Chiral Rabi model with a Stark term: fifth level of a sector

A doublet (σz = ±1, σ₊ = σ₋† = |↑⟩⟨↓|) couples to untruncated oscillators a and b. In units of a's quantum,
H = a†a + b†b + 0.5σz a†a + 0.6(aσ₊ + a†σ₋) + 0.6(b†σ₊ + bσ₋).
Enclose the fifth-lowest eigenvalue E among the states that H connects to |0,0,↓⟩ (no quanta in a, none in b).

Bounds are rounded outwards (lower ones down, upper ones up). Gaps come from the printed numbers.

aσ₊ annihilates |0,0,↓⟩, and b†σ₊ and a†σ₋ alternately generate |0,0,↓⟩, |0,1,↑⟩, |1,1,↓⟩, |1,2,↑⟩, |2,2,↓⟩, …. In this chain d(n) = ⟨n|H|n⟩ and β(n) = ⟨n−1|H|n⟩², counting sites from 0.
|j,j,↓⟩: d(2j) = j + j − 0.5j = 1.5j, β(2j) = 0.36j.
|j,j+1,↑⟩: d(2j+1) = j + (j+1) + 0.5j = 2.5j + 1, β(2j+1) = 0.36(j+1).
Thus d = 0, 1, 1.5, 3.5, 3, 6, 4.5, 8.5, … and β = 0, 0.36, 0.36, 0.72, 0.72, 1.08, 1.08, 1.44, ….

For any weight q > 0, a link can lower the energy by at most qψ(n)² + (β/q)ψ(n−1)², by a completed square. So H ≥ diag R, with R(n) = d(n) − q(n) − β(n+1)/q(n+1) and q(0) = 0. For the tail, q(2j) = 0.4j and q(2j+1) = 0.9(j+1) give
R(2j) = 1.5j − 0.4j − 0.4 = 1.1j − 0.4,
R(2j+1) = 2.5j + 1 − 0.9(j+1) − 0.9 = 1.6j − 0.8.
Beyond site 10, R(n) ≥ R(12) = 6.2 ≥ x = 3.709, so there the pivots of H − x, eliminated inwards by p(n) = d(n) − x − β(n+1)/p(n+1), are at least q(n). From q(11) = 5.4, rounding down:
p(10): 3.791 − 2.16/5.4 → 3.391
p(9): 7.291 − 1.8/3.391 → 6.76
p(8): 2.291 − 1.8/6.76 → 2.024
p(7): 4.791 − 1.44/2.024 → 4.079
p(6): 0.791 − 1.44/4.079 → 0.437
p(5): 2.291 − 1.08/0.437 → −0.181
p(4): −0.709 + 1.08/0.181 → 5.257
p(3): −0.209 − 0.72/5.257 → −0.346
p(2): −2.209 + 0.72/0.346 → −0.129
p(1): −2.709 + 0.36/0.129 → 0.081
p(0): −3.709 − 0.36/0.081 → −8.154
With four negative pivots, Sylvester's law of inertia allows at most four levels below x, so E ≥ 3.709.

Cutting the chain after site 10 can only raise each level (Ritz). At x = 3.711, rounding up:
p(10): 3.789 → 3.789
p(9): 7.289 − 1.8/3.789 → 6.814
p(8): 2.289 − 1.8/6.814 → 2.025
p(7): 4.789 − 1.44/2.025 → 4.078
p(6): 0.789 − 1.44/4.078 → 0.436
p(5): 2.289 − 1.08/0.436 → −0.188
p(4): −0.711 + 1.08/0.188 → 5.034
p(3): −0.211 − 0.72/5.034 → −0.354
p(2): −2.211 + 0.72/0.354 → −0.177
p(1): −2.711 + 0.36/0.177 → −0.677
p(0): −3.711 + 0.36/0.677 → −3.179
Five are negative, so E < 3.711.

Likewise, with more digits and enough sites to converge, for levels 1 to 6:
level | uncoupled | lower | upper
1 | 0 | −0.3260 | −0.3259
2 | 1 | 0.7303 | 0.7304
3 | 1.5 | 1.6685 | 1.6686
4 | 3 | 2.3542 | 2.3543
5 | 3.5 | 3.7099 | 3.7100
6 | 4.5 | 4.2725 | 4.2726
Levels 5 and 6 stay at least 0.562 apart.

Levels 4 to 6 have the mean spacing D ≈ 0.959. Each row is a separate certificate, whose pivots keep more digits than the worked ones.
last site kept | lower (pivots) | upper (chain cut there) | gap/D | time
4 | 2.40 (tail) | 4.32 | 2.0 | 2 ms
5 | 2.90 (tail) | 4.19 | 1.3 | 3 ms
7 | 3.698 | 3.745 | 0.049 | 3 ms
8 | 3.7071 | 3.7146 | 0.0078 | 3 ms
10 | 3.709969 | 3.710013 | 4.6e-5 | 5 ms
12 | 3.709989251 | 3.709989342 | 9.5e-8 | 4 ms
(tail): set by the least R further out.

The uncertified eigenvector's largest weights are 65% on |3,3,↓⟩, 13% on |1,2,↑⟩ and 11% on |2,3,↑⟩, with ⟨a†a⟩ ≈ 2.59, ⟨b†b⟩ ≈ 2.89 and ⟨σz⟩ ≈ −0.388.